Proving Temple's hypothesis for ¹A₁, ³A₁ and ³B₂ in BH₂⁵⁺ (equilateral triangle, R = 0.6 bohr)

Two electrons move in the continuum around fixed nuclei: B, H(1) and H(2) form an equilateral triangle of side R, where R = 0.6. In atomic units Ĥ = h₁ + h₂ + 1/r₁₂, with h = −∇²/2 − 5/r_B − 1/r_H(1) − 1/r_H(2). Energies omit the nuclear repulsion, 1/0.6 + 2·5/0.6 ≈ 18.333. The point group is C2v, with B at (0, 0, 0.15), H(1) at (0, 0.30, −0.37) and H(2) at (0, −0.30, −0.37). In each of the sectors ¹A₁ (totally symmetric), ³A₁ and ³B₂ (transforming like y), the levels are E₀ ≤ E₁ ≤ …, with each multiplet counted once. How much repulsion must a bound on E₁ keep for Temple's inequality to bound E₀?

Bounds are rounded outwards (lower ones and ρ down, upper ones up). Gaps and widths come from the printed numbers, and the gaps are rounded up.

For a normalized ψ of K symmetrized correlated Gaussians, λ = ⟨Ĥ⟩ is an upper bound and r = (Ĥ − λ)ψ is the residual. If λ < ρ ≤ E₁, then (Ĥ − E₀)(Ĥ − ρ) ≥ 0, which gives Temple's E₀ ≥ λ − ‖r‖²/(ρ − λ). Even with half its kinetic energy, h is certified to stay above −29. So with T the electrons' kinetic energy and any s > 0, Ĥ + c ≥ (T + s)/2 for c = 58 + s/2. Dividing the product by Ĥ + c discounts the residual's short wavelengths, and gives the weighted bound E₀ ≥ λ − μ(ρ + c)/(ρ − λ) for a certified μ ≥ 2⟨r|(T + s)⁻¹|r⟩. Both norms are rounded up far enough to cover the rounding of λ.

The states of h below −1.23 are counted by the eigenvalues above 1 of its Birman–Schwinger kernel. Expanding that in 1950 Sturmians, with a bound on the rest, shows that eigenvalue number 31 is at most 0.905, so there are only 30: 13×a₁ + 7×b₂ + 7×b₁ + 3×a₂. Gaussian orbitals |i⟩ approximate those, and 6×a₁ + 3×b₁ + 3×b₂ + a₂ more, marked °, allow for correlation. Bounds on their residuals prove h ≥ Σ eᵢ|i⟩⟨i| − 1.23(1 − P), where P projects on all 43. These are the main ones used below, with their radius about the centre of charge, their mean inverse distance from each kind of centre (which shows where they sit) and their e:

orbital | √⟨r²⟩ | ⟨1/r_B⟩ | ⟨1/r_H(1)⟩ | e
1a₁ | 0.364 | 4.99 | 1.73 | −15.878
2a₁ | 0.781 | 1.73 | 1.97 | −6.536
1b₂ | 0.864 | 1.50 | 1.45 | −5.655
3a₁ | 1.2 | 1.41 | 0.89 | −4.795
4a₁ | 1.8 | 0.79 | 0.85 | −2.831
2b₂ | 1.5 | 0.82 | 0.86 | −2.814
3b₂ | 2.0 | 0.70 | 0.68 | −2.570
7a₁ | 2.4 | 0.67 | 0.50 | −2.301
8a₁ | 3.3 | 0.44 | 0.47 | −1.575
4b₂ | 3.1 | 0.45 | 0.47 | −1.570
13a₁ | 4.1 | 0.39 | 0.31 | −1.348
14a₁° | 2.0 | 1.12 | 1.40 | −0.460
8b₂° | 2.1 | 1.07 | 0.90 | −0.445
15a₁° | 2.2 | 1.18 | 0.79 | −0.291
9b₂° | 1.4 | 1.47 | 2.18 | 0.010
18a₁° | 0.62 | 3.47 | 2.04 | 7.476
19a₁° | 0.56 | 8.11 | 1.58 | 11.443

Without repulsion a configuration has its bare energy, the sum of its e. A state with an electron outside P is only known to lie above −15.878 − 1.23 = −17.108, a ceiling on every bound from these orbitals. Bazley's projection restores part of the repulsion: by Cauchy–Schwarz, 1/r₁₂ is at least the operator that is (Q r₁₂ Q)⁻¹ on a set Q of configurations and 0 elsewhere, so that replacement lowers every level. A bound is set either by an eigenvalue of the matrix inside Q or by something left outside. Q starts from the lowest two configurations. Each later step adds the lowest one outside if that holds the bound down, and otherwise the one that gains most at that step. The first few give a certificate: with their bare energies D on a diagonal and a rounded matrix M ≥ Q r₁₂ Q, completing squares in D + M⁻¹ − x leaves as many negative ones as there are eigenvalues below x. That is done with the exact M⁻¹ and shown rounded, without terms under 0.0005, and rounding M and x can leave it a little below the table's row for the same configurations. The conclusions use each table's last row, and not these short certificates. Each table also shows how far below λ the two bounds on E₀ fall with that ρ, rounded up.

¹A₁ has 19·20/2 (a₁⊗a₁) + 10·11/2 (b₂⊗b₂) + 10·11/2 (b₁⊗b₁) + 4·5/2 (a₂⊗a₂) = 310 configurations. With K = 128 (24 s), λ = −28.7776002, ‖r‖² = 2.90, s = 20, c = 68 and μ = 5.51×10⁻⁶.

added to Q | its bare energy | ρ set by | ρ | ρ − λ | Temple gap | weighted gap
nothing |  | 1a₁ 2a₁ | −22.414 | 6.3636002 | 0.456 | 0.0000395
(1a₁)² | −15.878 − 15.878 = −31.756 | 1a₁ 2a₁ | −22.414 | 6.3636002 | 0.456 | 0.0000395
1a₁ 2a₁ | −15.878 − 6.536 = −22.414 | Q's matrix | −21.117 | 7.6606002 | 0.379 | 0.0000338
1a₁ 4a₁ | −15.878 − 2.831 = −18.709 | Q's matrix | −21.074 | 7.7036002 | 0.377 | 0.0000336
1a₁ 14a₁° | −15.878 − 0.460 = −16.338 | Q's matrix | −21.044 | 7.7336002 | 0.375 | 0.0000335
1a₁ 18a₁° | −15.878 + 7.476 = −8.402 | Q's matrix | −21.010 | 7.7676002 | 0.374 | 0.0000334
1a₁ 8a₁ | −15.878 − 1.575 = −17.453 | Q's matrix | −20.968 | 7.8096002 | 0.372 | 0.0000332
all 310 |  | Q's matrix | −20.853 | 7.9246002 | 0.366 | 0.0000328

Dropping the repulsion already gives ρ > λ. For the first three, with x = −21.078:

rows of M | rows of M⁻¹, to four decimals | diagonal of D + M⁻¹ − x
0.437  −0.084  −0.025 | 2.3436  0.2673  0.0673 | −8.3344
−0.084  0.793  −0.225 | 0.2673  1.3389  0.1745 | 0.0029
−0.025  −0.225  1.765 | 0.0673  0.1745  0.5898 | 2.9588

The quadratic form is about −8.334(v₁ − 0.032v₂ − 0.008v₃)² + 2.959(v₃ + 0.060v₂)² + 0.0009v₂². Outside Q nothing is below 1a₁ 3a₁ at −20.673, so E₁ ≥ −21.078, against the table's −21.074.

³A₁ has 19·18/2 (a₁⊗a₁) + 10·9/2 (b₂⊗b₂) + 10·9/2 (b₁⊗b₁) + 4·3/2 (a₂⊗a₂) = 267 configurations. With K = 256 (90 s), λ = −21.109230, ‖r‖² = 1.99, s = 20, c = 68 and μ = 9.10×10⁻⁶.

added to Q | its bare energy | ρ set by | ρ | ρ − λ | Temple gap | weighted gap
nothing |  | 1a₁ 3a₁ | −20.673 | 0.436230 | 4.57 | 0.000988
1a₁ 2a₁ | −15.878 − 6.536 = −22.414 | 1a₁ 3a₁ | −20.673 | 0.436230 | 4.57 | 0.000988
1a₁ 3a₁ | −15.878 − 4.795 = −20.673 | Q's matrix | −19.747 | 1.362230 | 1.47 | 0.000323
1a₁ 7a₁ | −15.878 − 2.301 = −18.179 | Q's matrix | −19.720 | 1.389230 | 1.44 | 0.000317
1a₁ 15a₁° | −15.878 − 0.291 = −16.169 | Q's matrix | −19.704 | 1.405230 | 1.42 | 0.000313
1a₁ 13a₁ | −15.878 − 1.348 = −17.226 | Q's matrix | −19.685 | 1.424230 | 1.40 | 0.000309
1a₁ 19a₁° | −15.878 + 11.443 = −4.435 | Q's matrix | −19.677 | 1.432230 | 1.39 | 0.000308
all 267 |  | Q's matrix | −19.632 | 1.477230 | 1.35 | 0.000298

Dropping the repulsion already gives ρ > λ. For the first three, with x = −19.721:

rows of M | rows of M⁻¹, to four decimals | diagonal of D + M⁻¹ − x
0.875  −0.056  −0.010 | 1.1470  0.0629  0.0136 | −1.5460
−0.056  1.087  −0.301 | 0.0629  0.9591  0.1298 | 0.0071
−0.010  −0.301  2.229 | 0.0136  0.1298  0.4662 | 2.0082

The quadratic form is about 2.008(v₃ + 0.007v₁ + 0.065v₂)² − 1.546(v₁ − 0.040v₂)² + 0.0012v₂². Outside Q nothing is below 1a₁ 4a₁ at −18.709, so E₁ ≥ −19.721, against the table's −19.720.

³B₂ has 19·10 (a₁⊗b₂) + 10·4 (b₁⊗a₂) = 230 configurations. With K = 256 (79 s), λ = −20.261352, ‖r‖² = 2.08, s = 20, c = 68 and μ = 1.09×10⁻⁵.

added to Q | its bare energy | ρ set by | ρ | ρ − λ | Temple gap | weighted gap
nothing |  | 1a₁ 2b₂ | −18.692 | 1.569352 | 1.33 | 0.000343
1a₁ 1b₂ | −15.878 − 5.655 = −21.533 | 1a₁ 2b₂ | −18.692 | 1.569352 | 1.33 | 0.000343
1a₁ 2b₂ | −15.878 − 2.814 = −18.692 | 1a₁ 3b₂ | −18.448 | 1.813352 | 1.15 | 0.000298
1a₁ 3b₂ | −15.878 − 2.570 = −18.448 | Q's matrix | −18.013 | 2.248352 | 0.926 | 0.000243
1a₁ 4b₂ | −15.878 − 1.570 = −17.448 | Q's matrix | −17.993 | 2.268352 | 0.917 | 0.000241
1a₁ 9b₂° | −15.878 + 0.010 = −15.868 | Q's matrix | −17.974 | 2.287352 | 0.910 | 0.000239
1a₁ 8b₂° | −15.878 − 0.445 = −16.323 | Q's matrix | −17.967 | 2.294352 | 0.907 | 0.000238
all 230 |  | Q's matrix | −17.957 | 2.304352 | 0.903 | 0.000237

Dropping the repulsion already gives ρ > λ. For the first three, with x = −18.014:

rows of M | rows of M⁻¹, to four decimals | diagonal of D + M⁻¹ − x
0.900  −0.039  −0.239 | 1.1497  0.0276  0.1409 | −2.3693
−0.039  1.475  0.029 | 0.0276  0.6788  −0.0067 | 0.0008
−0.239  0.029  1.944 | 0.1409  −0.0067  0.5318 | 0.0978

The quadratic form is about −2.369(v₁ − 0.012v₂ − 0.059v₃)² + 0.106(v₃ − 0.048v₂)² + 0.0009v₂². Outside Q nothing is below 1a₁ 4b₂ at −17.448, so E₁ ≥ −18.014, against the table's −18.013.

Below, E₀ is enclosed by λ and the smallest gap. Separate Ritz calculations bound E₁ from above. The width of E₀'s enclosure is given relative to the ionization energy (the ion's ground energy, from a separate trial function, less this level's upper bound: −15.877 + 28.777 = 12.900 for ¹A₁, −15.877 + 21.109 = 5.232 for ³A₁, −15.877 + 20.261 = 4.384 for ³B₂).

sector | leading configurations of E₀ → E₁ (uncertified) | E₀ | width | E₁ | E₁ − E₀
¹A₁ | (1a₁)² (99%) → 1a₁ 2a₁ (97%) | [−28.7776330, −28.7776002] | 0.00025% | [−20.853, −20.781] | [7.924, 7.997]
³A₁ | 1a₁ 2a₁ (99%) → 1a₁ 3a₁ (98%) | [−21.109528, −21.109230] | 0.0057% | [−19.632, −19.622] | [1.477, 1.488]
³B₂ | 1a₁ 1b₂ (98%) → 1a₁ 2b₂ (96%) | [−20.261589, −20.261352] | 0.0054% | [−17.957, −17.932] | [2.304, 2.330]

The second Ritz value of ψ's Gaussians, −20.662 in ¹A₁ and −17.853 in ³B₂, is above E₁ and would be a false ρ. The lowest triplet is ³A₁, as the same methods give ³B₂ ≥ −20.261589, ³B₁ ≥ −19.987 and ³A₂ ≥ −17.851.